Bounds on the spread of a 1π hole in cyanoacetylene

Cyanoacetylene, HCCCN, is linear, in the order H–C–C′–C″–N along z. It has C–H = 1.08 Å, C–C′ = 1.21 Å, C′–C″ = 1.38 Å and C″–N = 1.16 Å. Ĥ is the Coulomb Hamiltonian of 8 electrons (18 more are frozen) in 9 orbitals: 1π⁴ 2π⁴ of Hartree–Fock (RHF) in cc-pVDZ, and the lowest 5 of the 8 virtual combinations closest to the STO-3G space. Its rounded integrals define a finite-basis problem, not the continuum one. Energies are in eV, with totals counted from E(RHF) = −168.560 Eh. The Fock levels are 1π −14.77 (39% on C″), 2π −11.54 (37% on C), 3π 5.02 (35% on C), 10σ 11.73 and 4π 11.86 (33% on C″). Percentages are uncertified weights of orbitals on atoms and, below, of vectors in excitations i → a of the RHF determinant (only the largest are listed).

ψ is the lowest of 1500 ¹A₁ states (in C₂v). An electron is suddenly removed from 1π. Bound the probability F(t) that the ion is left less than t above ψ, from k Lanczos steps on the normalized hole state. Their diagonal and off-diagonal elements a_k and b_k are fixed by its first 2k energy moments (ψ comes from an untimed, verified diagonalization). Bounds are rounded outwards. Widths are taken from the printed bounds; other table entries, intermediate steps and diagnostics use unrounded values.

The 1π spin orbital has occupation 0.9741, and its hole spreads over 1680 ²B₂ states with mean a₁ = 15.524, against Koopmans' 14.77. The variance, b₁² = 3.322², is 35% 2π² → 3π, 21% 1π 2π → 3π and 11% 1π 2π → 4π. By Cantelli, F(12) ≤ 3.322²/(3.322² + 3.524²) ≈ 0.471 and F(24) ≥ 8.476²/(3.322² + 8.476²) ≈ 0.866.

With a₂ = 31.526 and b₂ = 10.180, the orthonormal polynomials at t = 18 are p₁ = 2.476/3.322 = 0.7453 and p₂ = (−13.526×0.7453 − 3.322)/10.180 = −1.3166. So a line at 18 can hold at most 1/(1 + 0.7453² + 1.3166²) ≈ 0.305. It does so when the Lanczos matrix is extended to 3×3 with the diagonal element 18 − 10.180×0.7453/(−1.3166) ≈ 23.8, which gives the rounded weights 0.6822 at 14, 0.3041 at 18 and 0.0137 at 38.9. By the Chebyshev–Markov–Stieltjes inequalities, its weight below t, without and with that line, encloses the true one: F(18) is in [0.682, 0.987]. No gap is needed.

The chain goes on with (a, b) = (39.5, 12.5), (52.7, 18.7), …, and 32 steps take 100 ms. The table bounds F(t), and its last row the most that any cell of a fine partition of the energy axis can hold:
t | k = 1 | k = 2 | k = 4 | k = 8 | k = 16 | k = 32
12 | [0, 0.471] | [0, 0.199] | [0, 0.026] | [0, 0.002] | [0, 0.001] | [0, 0.001]
14 | [0, 0.827] | [0, 0.702] | [0, 0.399] | [0, 0.066] | [0, 0.024] | [0, 0.001]
15 | [0, 0.976] | [0, 0.973] | [0.185, 0.933] | [0.716, 0.907] | [0.829, 0.901] | [0.896, 0.897]
16 | [0.019, 1] | [0.223, 0.983] | [0.696, 0.939] | [0.871, 0.909] | [0.888, 0.903] | [0.896, 0.897]
17 | [0.164, 1] | [0.512, 0.985] | [0.814, 0.943] | [0.887, 0.913] | [0.893, 0.906] | [0.896, 0.897]
18 | [0.356, 1] | [0.682, 0.987] | [0.855, 0.949] | [0.892, 0.918] | [0.895, 0.912] | [0.896, 0.905]
20 | [0.644, 1] | [0.828, 0.990] | [0.886, 0.964] | [0.896, 0.943] | [0.901, 0.929] | [0.911, 0.919]
24 | [0.866, 1] | [0.913, 0.995] | [0.916, 0.994] | [0.936, 0.989] | [0.955, 0.986] | [0.979, 0.983]
any one line | ≤ 1 | ≤ 0.98 | ≤ 0.93 | ≤ 0.91 | ≤ 0.90 | ≤ 0.90

Diagonalization (uncertified) finds the main lines 0.90 at 14.57 (82% 1π hole), 0.013 at 18.06 (78% 2π² → 3π), 0.052 at 22.67 (40% 2π² → 3π) and 0.0088 at 22.73 (39% 1π 2π → 3π). By k = 32, at least 10% of the 1π hole is provably outside its strongest line.

For each hole, the same bounds on F at a window's two ends bound the weight in it:
hole | occupation | a₁ | b₁ | k | heaviest Ritz line | window | weight in it
1π | 0.974 | 15.52 | 3.32 | 32 | 0.896 at 14.57 | 13 to 17 | [0.895, 0.897]
2π | 0.964 | 12.45 | 3.14 | 32 | 0.967 at 11.91 | 10 to 14 | [0.966, 0.967]